Contact forces on a line: energy bounds for ABC with masses 4 : 2 : 1

Particles on a continuous line, at zero total momentum, have H = Σpᵢ²/2mᵢ − Σgᵢⱼ δ(xᵢ − xⱼ), with ħ = 1, masses m_A = 4, m_B = 2 and m_C = 1, and couplings g_AC = 1, g_BC = 1 and g_AB = 1, 2 or 5. Bound the bottom E of the spectrum of ABC, and test its stability.

Bounds given as decimals are rounded outwards (lower ones down, upper ones up), and decimal values of ε down. Percentages come from the printed numbers.

Pairs. If the kinetic energy is shared out as Σaᵢⱼpᵢⱼ², with pᵢⱼ conjugate to xᵢ − xⱼ, each attractive pair contributes at least −g²/4a. With μ the reduced mass, the naive a = 1/(4μ) drops the pairs' overall motion, and Hall and Post's a = (mᵢ + mⱼ)/(2μΣm) does not. Their optimized version also mixes spectators' momenta into each pᵢⱼ (particles are numbered alphabetically). Percentages are gaps to the best upper bound, relative to its size.
For g_AB = 1, the attractive pairs AB, AC and BC get a = (3/16, 5/16, 3/8) and E ≥ −4/3 − 4/5 − 2/3 = −14/5 (51%), or a = (9/28, 25/56, 9/28) and E ≥ −7/9 − 14/25 − 7/9 ≥ −2.116 (14%). With p₁₂ = (p₁ − p₂)/2 + (1/10)p₃, p₁₃ = (p₁ − p₃)/2 + (1/4)p₂ and p₂₃ = (p₂ − p₃)/2 + (1/6)p₁, the shares can be a = (0.3038, 0.3888, 0.4218), rounded down, and E ≥ −2.059 (11%).
For g_AB = 2, the attractive pairs AB, AC and BC get a = (3/16, 5/16, 3/8) and E ≥ −16/3 − 4/5 − 2/3 = −34/5 (70%), or a = (9/28, 25/56, 9/28) and E ≥ −28/9 − 14/25 − 7/9 ≥ −4.449 (11%). With p₁₂ = (p₁ − p₂)/2 + (1/8)p₃, p₁₃ = (p₁ − p₃)/2 + (11/28)p₂ and p₂₃ = (p₂ − p₃)/2 + (1/3)p₁, the shares can be a = (0.3617, 0.3392, 0.3382), rounded down, and E ≥ −4.241 (5.8%).
For g_AB = 5, the attractive pairs AB, AC and BC get a = (3/16, 5/16, 3/8) and E ≥ −100/3 − 4/5 − 2/3 = −174/5 (91%), or a = (9/28, 25/56, 9/28) and E ≥ −175/9 − 14/25 − 7/9 ≥ −20.79 (14%). With p₁₂ = (p₁ − p₂)/2 + (2/13)p₃, p₁₃ = (p₁ − p₃)/2 + (100/209)p₂ and p₂₃ = (p₂ − p₃)/2 + (98/213)p₁, the shares can be a = (0.3743, 0.3093, 0.2937), rounded down, and E ≥ −18.36 (0.97%).

Orderings. Cut space into the orderings of the particles, and split each contact's g into shares y and y′ for the two orderings that meet there. In one ordering, give the particles numbers u that step up by y from left to right. Completing the squares |∂ᵢΨ + 2mᵢuᵢΨ|², with Σmu shifted to 0, absorbs those shares and leaves the energy ε = −2[Σmu² − (Σmu)²/Σm], so E ≥ min ε. One choice is y = g/2. Another is Barta's, 2mᵢuᵢ = −∂ᵢ ln ψ for ψ = exp(−Σκᵢⱼ|xᵢ − xⱼ|) with κ = μg, and then ε is ψ's local energy. Mirror images are counted together.
For g_AB = 1, κ = 4/3 (AB), 4/5 (AC) and 2/3 (BC).
ordering | ε for y = g/2 | 2mu from ψ | its ε
ABC | −13/7 | −32/15, 2/3, 22/15 | −79/45
ACB | −19/7 | −32/15, 2/15, 2 | −71/45
BAC | −10/7 | −2, 8/15, 22/15 | −19/9
Halving is limited by ACB, where u = (0, 1/2, 1) and E ≥ −2[9/4 − (5/2)²/7] = −19/7 (47%). Barta's choice is limited by BAC, and gives E ≥ −19/9 (14%).
For g_AB = 2, κ = 8/3 (AB), 4/5 (AC) and 2/3 (BC).
ordering | ε for y = g/2 | 2mu from ψ | its ε
ABC | −5 | −52/15, 2, 22/15 | −161/45
ACB | −19/7 | −52/15, 2/15, 10/3 | −193/45
BAC | −27/7 | −10/3, 28/15, 22/15 | −193/45
Halving is limited by ABC, where u = (0, 1, 3/2) and E ≥ −2[17/4 − (7/2)²/7] = −5 (25%). Barta's choice is limited by ACB, and gives E ≥ −193/45 (7.0%).
For g_AB = 5, κ = 20/3 (AB), 4/5 (AC) and 2/3 (BC).
ordering | ε for y = g/2 | 2mu from ψ | its ε
ABC | −173/7 | −112/15, 6, 22/15 | −767/45
ACB | −19/7 | −112/15, 2/15, 22/3 | −919/45
BAC | −138/7 | −22/3, 88/15, 22/15 | −847/45
Halving is limited by ABC, where u = (0, 5/2, 3) and E ≥ −2[43/2 − 8²/7] = −173/7 (36%). Barta's choice is limited by ACB, and gives E ≥ −919/45 (12%).

Best shares. Maximizing min ε, with y + y′ ≥ g at each contact, is a convex problem, whose solution is rounded here. The last column compares its multipliers with the orderings' probabilities in the best one-term trial state, each rounded so that they add up to 1. For g_AB = 1:
ordering | y | ε | probability
ABC | 0.463, 0.555 | −1.851 | 0.349 / 0.357
ACB | 0.384, 0.445 | −1.853 | 0.240 / 0.250
BAC | 0.537, 0.616 | −1.853 | 0.411 / 0.393
So E ≥ −1.853, and with six decimals in y, E ≥ −1.8518 (0.17%, 0.06 s).
For g_AB = 2:
ordering | y | ε | probability
ABC | 0.978, 0.271 | −4.012 | 0.380 / 0.397
ACB | 0.495, 0.729 | −4.009 | 0.187 / 0.181
BAC | 1.022, 0.505 | −4.012 | 0.433 / 0.422
So E ≥ −4.012, and with six decimals in y, E ≥ −4.0107 (0.085%, 0.02 s).
For g_AB = 5:
ordering | y | ε | probability
ABC | 2.493, −0.69 | −18.20 | 0.432 / 0.439
ACB | 0.921, 1.69 | −18.19 | 0.104 / 0.098
BAC | 2.507, 0.079 | −18.20 | 0.464 / 0.463
So E ≥ −18.20, and with six decimals in y, E ≥ −18.1928 (0.047%, 0.01 s).

Upper bounds. The state exp(−Σ c × gap between neighbours) is continuous if each rate c depends only on the two groups that the gap separates, and an ordering then has weight Π1/c, as does its mirror image.
For g_AB = 1, ψ has c = 32/15 (A|BC), 2 (B|AC) and 22/15 (C|AB), and the weighted mean of its ε gives E ≤ −83/45. Rates (2.2, 2, 1.4) give −1.8464, and a sum of six such terms gives −1.8487 (0.9 s).
For g_AB = 2, ψ has c = 52/15 (A|BC), 10/3 (B|AC) and 22/15 (C|AB), and the weighted mean of its ε gives E ≤ −4.002. Rates (3.5, 3.3, 1.5) give −4.0048, and a sum of six such terms gives −4.0073 (0.6 s).
For g_AB = 5, ψ has c = 112/15 (A|BC), 22/3 (B|AC) and 22/15 (C|AB), and the weighted mean of its ε gives E ≤ −18.16. Rates (7.6, 7.2, 1.6) give −18.1785, and a sum of six such terms gives −18.1842 (0.6 s).

Result. The same method bounds the fragments, whose energies are the break-up thresholds. For g_AB = 1, −1.8518 ≤ E ≤ −1.8487. The thresholds obey E(AB) ≥ −2/3, E(AC) ≥ −2/5 and E(BC) ≥ −1/3, so ABC is stable by at least 1.1. For g_AB = 2, −4.0107 ≤ E ≤ −4.0073. The thresholds obey E(AB) ≥ −8/3, E(AC) ≥ −2/5 and E(BC) ≥ −1/3, so ABC is stable by at least 1.3. For g_AB = 5, −18.1928 ≤ E ≤ −18.1842. The thresholds obey E(AB) ≥ −50/3, E(AC) ≥ −2/5 and E(BC) ≥ −1/3, so ABC is stable by at least 1.5.